Weighted cluster bounds for the depleted Kondo model on a two-dimensional net with triangles, four-rings, hexagons and three sites per cell at n = 4/9

Spin-½ electrons move on an infinite two-dimensional lattice with sites A, B and C in each cell. Each site i of kind A or C also has a localized spin ½, labelled i′. Each cell's bonds, with the far end's cell offset in brackets, are of four types:
  α: A–B, B–C
  β: A–C
  γ: C–A(1,0)
  δ: B–A(1,1), C–B(1,1)
Each site has four bonds.

  H = −Σ_bonds t T_ij + Σ_sites J_K S_i·S_i′,

with T_ij = Σ_σ (c†_iσ c_jσ + h.c.), n_i = n_i↑ + n_i↓ and S_i the spin at i. Here t = 1; J_K = 2 on A and C; J_K = 0 on B. There are n = 4/9 electrons per site, or 4/3 per cell, and e is the ground-state energy per site. How well do clusters of 2 to 6 sites, and stars, bound e from below?

Bounds are rounded outwards (lower ones down, upper ones up), and levels are rounded down unless marked “about”; a tiny safety margin can shift even round values. Unless stated otherwise, gaps and percentages come from the printed numbers.

Single bonds. Sharing each site's terms equally among its bonds writes H − μ Σ n_i, with μ = −4.8, as a sum of two-site operators h.
  α, 2 per cell (1 = A, 2 = B): h = −T_12 + 0.5 S_1·S_1′ + 1.2(n_1 + n_2). With N = 0 to 4 electrons the lowest levels are 0, 1.0125 − 0.0625√265 ≥ −0.0050, 0.3866, 3.4125 − 0.0625√265 ≥ 2.3950 and 4.8.
  β, 1 per cell (1 = A, 2 = C): h = −T_12 + 0.5(S_1·S_1′ + S_2·S_2′) + 1.2(n_1 + n_2). The levels are 0, 1.075 − 0.25√21 ≥ −0.0707, 0.3390, 3.475 − 0.25√21 ≥ 2.3293 and 4.8.
  γ, 1 per cell (1 = C, 2 = A): the same h as β.
  δ, 2 per cell (1 = B, 2 = A): h = −T_12 + 0.5 S_2·S_2′ + 1.2(n_1 + n_2). The levels are 0, 1.0125 − 0.0625√265 ≥ −0.0050, 0.3866, 3.4125 − 0.0625√265 ≥ 2.3950 and 4.8.
A cell has ⟨Σ n_i⟩ = 4/3, so e ≥ [2 × (−0.005) − 0.0707 − 0.0707 + 2 × (−0.005) − 4.8 × 4/3]/3 ≥ −2.1872.

Stars. Give each site its own terms, with μ = −1.5, and half of each of its bonds. Its neighbours then enter through a single orbital 2, with hopping ½√(Σt²).
  A and C: Σt² = 4 × 1², so h = −T_12 + 2 S_1·S_1′ + 1.5 n_1, with lowest levels 0, −1, −1.1589, 1.5 − 0.5√13 ≥ −0.3028 and 3 for N = 0 to 4.
  B: Σt² = 4 × 1², so h = −T_12 + 1.5 n_1, with lowest levels 0, −0.5, −1, 1 and 3 for N = 0 to 4.
So e ≥ [2 × (−1.1589) − 1.0000 − 1.5 × 4/3]/3 = −1.7726.

Upper bounds come from trial states. Uncorrelated sites, filled at random so as to minimize just the on-site terms, have energy −2/3. A Fermi sea among frozen local spins in a tripled cell (hardly any net spin, densities that differ by up to 0.06 on equivalent sites) gives e ≤ −1.3100. Separate strips holding 5/6 of the bonds, in matrix-product states of bond dimension 120, give e ≤ −1.3426. A gap is the distance from a lower bound to −1.3426, relative to the energy −2/3 + 1.3426 ≈ 0.6759 gained over the uncorrelated sites.

Anderson's clusters. Averaging a ground state over the lattice's symmetries keeps its energy and gives equivalent terms equal means. The equivalent sites are A ~ C. So if a cluster operator h has the same total coefficient, for each type of term, as one cell of H − μ Σ n_i, then 3e − (4/3)μ = ⟨h⟩, which is at least the lowest level λ of h over all sectors of particle number and Sᶻ. Each bound has its own best μ, and a cluster's means refer to a mixture of the lowest states of h with the right density. Several clusters (I, II, …) may share h, and then their λ add. In equal sharing, each of them counts once for every symmetric copy that it has per cell. The table gives the lower bound on e when each total is shared equally, and when the shares are optimized. Sites are named by position, so B10 is site B of cell (1,0).
row | sites | shape | bonds | largest sector | equal weights | optimized | gap | seconds
(a) | A00 B00 C00; B00 C01 A11 | triangle; path | 2α 1β; 1γ 1δ | 28 | −2.2849 | −1.9862 | 95% | <0.1
(b) | A00 B00 C00 A11; A00 B00 C00 A10 | triangle, one dangling site; triangle, one dangling site | 2α 1β 1δ; 2α 1β 1γ | 173 | −2.1808 | −1.8776 | 79% | 0.3
(c) | C00 A10 B10 C10 A21 | triangle, two dangling sites | 2α 1β 1γ 1δ | 1126 | −1.8921 | −1.8026 | 68% | 0.8
(d) | A00 B00 C00 A10 B11 | triangle, two dangling sites | 2α 1β 1γ 1δ | 650 | −2.0165 | −1.7835 | 65% | 0.5
(e) | A00 B00 C00 C01 A11 B11 | triangle, 4-ring, one dangling site | 3α 1β 1γ 2δ | 4272 | −1.7995 | −1.7388 | 59% | 16
(f) | A00 B00 C00 A10 A11 B11 | triangle, 4-ring, one dangling site | 3α 1β 1γ 2δ | 4272 | −1.7939 | −1.6649 | 48% | 17
Optimized, (d) with 5 sites beats every equal-weight row.

Number the sites as listed, from 1. Row (a) has bonds α 12 23, β 13 in I and γ 23, δ 13 in II. Its optimized weights, at μ = −3.49, round to
  h on I = −2(T_12 + T_23)/2 − T_13 + 2.37(S_1·S_1′ + S_3·S_3′)/2 + 3.45(n_1 + n_3)/2 + 1.64 n_2.
  h on II = −T_23 − 2 T_13 + 0.71 S_2·S_2′ + 0.92 S_3·S_3′ + 0.85 n_2 + 2.68 n_3 + 1.85 n_1.
With 0, 1, 2, … electrons the lowest levels are about 0.00, −0.772, −0.771, 1.26, 3.56, 6.70, 10.18 on I; 0.00, −0.535, −0.531, 0.29, 1.78, 5.84, 10.76 on II. The proved minima give e ≥ [−0.7720 − 0.5346 − 3.49 × 4/3]/3 ≥ −1.9867. A separate certificate, not shown, has less rounded coefficients, and its own minima over all particle numbers give −1.9862.

Row (b) has bonds α 12 23, β 13, δ 24 in I and α 12 23, β 13, γ 34 in II. Its optimized weights, at μ = −3.49, round to
  h on I = −1.4(T_12 + T_23)/2 − 0.17 T_13 − 2 T_24 + 1.06(S_1·S_1′ + S_3·S_3′)/2 + 0.59 S_4·S_4′ + 1.53(n_1 + n_3)/2 + 1.91 n_4 + 3.22 n_2.
  h on II = 0.08 T_12 − 0.68 T_23 − 0.83 T_13 − T_34 + 0.28 S_1·S_1′ + 1.55 S_3·S_3′ + 0.52 S_4·S_4′ + 0.47 n_1 + 2.35 n_3 + 0.72 n_4 + 0.27 n_2.
The levels are about 0.00, −0.332, −0.335, 0.19, 1.06, 2.29, 3.66, 8.35, 13.32 on I; 0.00, −0.645, −0.646, −0.46, −0.19, 0.27, 1.16, 3.50, 7.62 on II. The proved minima give e ≥ [−0.3347 − 0.6459 − 3.49 × 4/3]/3 ≥ −1.8780. A separate certificate with less rounded coefficients gives −1.8776.

Row (c) has bonds α 23 34, β 24, γ 12, δ 35. Its optimized weights, at μ = −2.73, round to
  h = −1.69 T_23 − 0.31 T_34 − T_24 − T_12 − 2 T_35 + 0.22 S_1·S_1′ + 2.62 S_2·S_2′ + 0.8 S_4·S_4′ + 0.36 S_5·S_5′ + 0.23 n_1 + 3.14 n_2 + 0.6 n_4 + 1.49 n_5 + 2.73 n_3.
The levels are about 0.00, −1.34, −1.768, −1.765, −1.62, −1.34, −0.39, 1.66, 5.39, 9.99, 16.38. The proved minimum gives e ≥ [−1.7683 − 2.73 × 4/3]/3 ≥ −1.8028. A separate certificate with less rounded coefficients gives −1.8026.

Row (d) has bonds α 12 23, β 13, γ 34, δ 35. In its certificate, at μ = −2.31, h is the sum over rows of the coefficient times the average of the operators.
operators | equal share | mean at equal shares (uncertified) | optimized coefficient, rounded
T_ij on α bonds, total −2:
  T_12 | 1/2 | 0.68 | −0.39
  T_23 | 1/2 | 0.92 | −1.61
S_i·S_i′ on A and C, total 4:
  S_1·S_1′ | 1/3 | −0.16 | 0.31
  S_3·S_3′ | 1/3 | −0.10 | 3.53
  S_4·S_4′ | 1/3 | −0.05 | 0.16
n_i on A and C, total 4.62:
  n_1 | 1/3 | 0.38 | 0.39
  n_3 | 1/3 | 0.86 | 4.17
  n_4 | 1/3 | 0.15 | 0.06
n_i on B, total 2.31:
  n_2 | 1/2 | 0.32 | 1.17
  n_5 | 1/2 | 0.50 | 1.14
The terms that leave no choice add −T_13 − T_34 − 2 T_35.
The levels are about 0.00, −1.86, −2.270, −2.272, −2.07, −1.49, −0.67, 0.59, 1.93, 5.85, 13.86. The proved minimum gives e ≥ [−2.2725 − 2.31 × 4/3]/3 ≥ −1.7842. A separate certificate with less rounded coefficients gives −1.7835. Equal weights let ⟨n_3⟩ exceed ⟨n_4⟩ by 0.71, and the optimum brings both to about 0.50.

Reweighting (d) gains 0.2330, or 35% of its gap at equal weights. By the unrounded bounds of separate runs, reweighting only n_i gives 70% of that gain, only T_ij gives 8% and only S_i·S_i′ gives 3%. Reweighting all but n_i gives 19%, all but T_ij gives 96% and all but S_i·S_i′ gives 70%.

The gap 0.4409 of (d) splits among the terms of H by the difference of their uncertified means:
term | coefficient per site | mean in the bound | in the best trial state | part of the gap
T_ij on α bonds | −2/3 | 0.7816 | 0.7020 | 0.053
T_ij on β bonds | −1/3 | 0.8125 | 0.6930 | 0.040
T_ij on γ bonds | −1/3 | 0.7587 | 0.0000 | 0.253
T_ij on δ bonds | −2/3 | 0.8120 | 0.4922 | 0.213
S_i·S_i′ on A and C | 4/3 | −0.1480 | −0.2366 | −0.118

Result: −1.6649 ≤ e ≤ −1.3426, a gap of 48%. The lower bound comes from row (f), by a separate certificate that is not shown. The best mean-field energy found, −1.3100, is too high by 0.0326 to 0.3549.